Magnetization steps of spins 1 on a 10-site fragment of the face-centred cubic lattice

All 10 sites have spin s = 1. H = Σ J Sᵢ·Sⱼ over 16 bonds:
J = 1 on 1–3, 1–4, 1–5, 2–4, 2–8, 3–5, 3–7, 3–9, 4–5, 4–8, 6–7, 6–8, 6–10, 7–9, 7–10, 8–10
Bound the lowest energy E(S) of each total spin. With M the total Sᶻ, which M are provably the ground state's in H − hM?

Bounds on E(S) are rounded outwards (lower ones down, upper ones up). Gaps, steps and percentages come from the printed numbers.

The polarized state has E(10) = 16×1 = 16. A magnon Σ uᵢS⁻ᵢ lowers this by ε if εuᵢ = Σⱼ J sⱼ(uᵢ − uⱼ). Here Σⱼ J sⱼ is 3 on {1,5,6,10}, 2 on {2,9} and 4 on {3,4,7,8}, which leads to ε(ε − 1)²(ε − 2)(ε − 4)³(ε − 5)²(ε − 6) = 0. The largest ε is 6. With each spin split into 2s spins 1/2, magnons are bosons whose hard cores and SᶻSᶻ repulsion (J > 0) only raise the energy, so E(10 − k) ≥ 16 − 6k, and ε is the saturation field. A mode with this ε has u = 2 on {7,8}, 1 on {1,5}, −1 on {6,10} and −2 on {3,4}, and 0 elsewhere.

For S = 3, split H − 1.5M into solvable pieces, whose minima add up to a lower bound. S(A) sums the spins on the sites A, and a ⊗ b → c gives the sizes of two spins and of their sum. M′ is a piece's own M:
  0.25 S(1,3,5)² − 0.5M′ is least at spin 0: 0.25×0 − 0.5×0 = 0; likewise S(1,4,5)², S(6,7,10)² and S(6,8,10)²
  0.5 S(2,4,8)² − 0.5M′ is least at spin 0: 0.5×0 − 0.5×0 = 0; likewise S(3,7,9)²
  0.5 S(1,5)·S(3,4) − 0.5M′ is least at 2 ⊗ 2 → 0: 0.5×(−6) − 0.5×0 = −3; likewise S(6,10)·S(7,8)
Bonds in several pieces get their full J: 2×0.5 = 1 on 1–3, 1–5 (and bonds equivalent by symmetry). The pieces' fields total 3×0.5 = 1.5 on 1, 3…8, 10; 0.5 on 2, 9. The field missing on single spins costs at most 2×1×1 = 2. Subtract the squares' s(s+1) terms, 12. The sum is −2×3 − 2 − 12 = −20, so at M = S, E(S) ≥ −20 + 1.5S.

A moment bound minimizes ⟨H⟩ requiring only ⟨O†O⟩ ≥ 0 for spin polynomials O of a given degree (at degree 3, scalars and vectors on connected sites), and that S² acts as S(S+1) in the moments used. From degree 2 it also uses two facts about a sector's lowest state: ⟨[H, Sᵢ·Sⱼ×Sₖ]⟩ = 0, and ⟨[O, [H, O]]⟩ ≥ 0 for O = Σ c Sᵢ·Sⱼ. At S = 3 the sizes are 11 (<0.1 s), 164 (0.1 s) and 589 (0.5 s) moments. Certified bounds on E(S), with the pieces retuned for each S:
S | multiplets | magnons ≥ | pieces ≥ | degree 1 ≥ | degree 2 ≥ | degree 3 ≥ | trial ≤
9 | 9 | 10.000 | 10.000 | −0.046 | 9.808 | 9.999 | 10.000
8 | 45 | 4.000 | 4.000 | −4.948 | 4.305 | 4.510 | 4.529
7 | 155 | −2.000 | −1.667 | −9.119 | −0.502 | −0.293 | −0.238
6 | 405 | −8.000 | −6.000 | −12.533 | −4.593 | −4.392 | −4.334
5 | 837 | −14.000 | −10.000 | −15.158 | −7.943 | −7.719 | −7.645
4 | 1398 | −20.000 | −13.000 | −16.946 | −10.496 | −10.268 | −10.196
3 | 1890 | −26.000 | −15.500 | −17.856 | −12.210 | −11.999 | −11.915
2 | 2025 | −32.000 | −17.000 | −17.965 | −13.040 | −12.808 | −12.755
1 | 1585 | −38.000 | −18.000 | −17.501 | −13.035 | −12.671 | −12.461
0 | 603 | −44.000 | −18.000 | −17.001 | −12.531 | −12.306 | −12.211

Relative to the spectrum's width, about 16 + 12.755 = 28.755, the worst gaps to the trial energies are 111% for magnons (at S = 0), 20% for pieces (at S = 0), 35% for degree 1 (at S = 9), 2.0% for degree 2 (at S = 1) and 0.73% for degree 3 (at S = 1).

M = S is lowest wherever its trial energy − hS is below the lower bound − hS′ of every other spin S′. That proves these steps below saturation:
  M = 2 between h = 0 and −11.999 + 12.755 = 0.756
  M = 3 between h = −11.915 + 12.808 = 0.893 and −10.268 + 11.915 = 1.647
  M = 4 between h = −10.196 + 11.999 = 1.803 and −7.719 + 10.196 = 2.477
  M = 5 between h = −7.645 + 10.268 = 2.623 and −4.392 + 7.645 = 3.253
  M = 6 between h = −4.334 + 7.719 = 3.385 and −0.293 + 4.334 = 4.041
  M = 7 between h = −0.238 + 4.392 = 4.154 and 4.51 + 0.238 = 4.748
  M = 8 between h = 4.529 + 0.293 = 4.822 and 10 − 4.529 = 5.471
  M = 9 between h = 10 − 4.51 = 5.49 and 16 − 10 = 6
The widest of these, at 1/5 of the full M, spans 13% of the saturation field. With the upper and lower bounds swapped, the same test shows that S = 0 and 1 are never lowest at any h ≥ 0.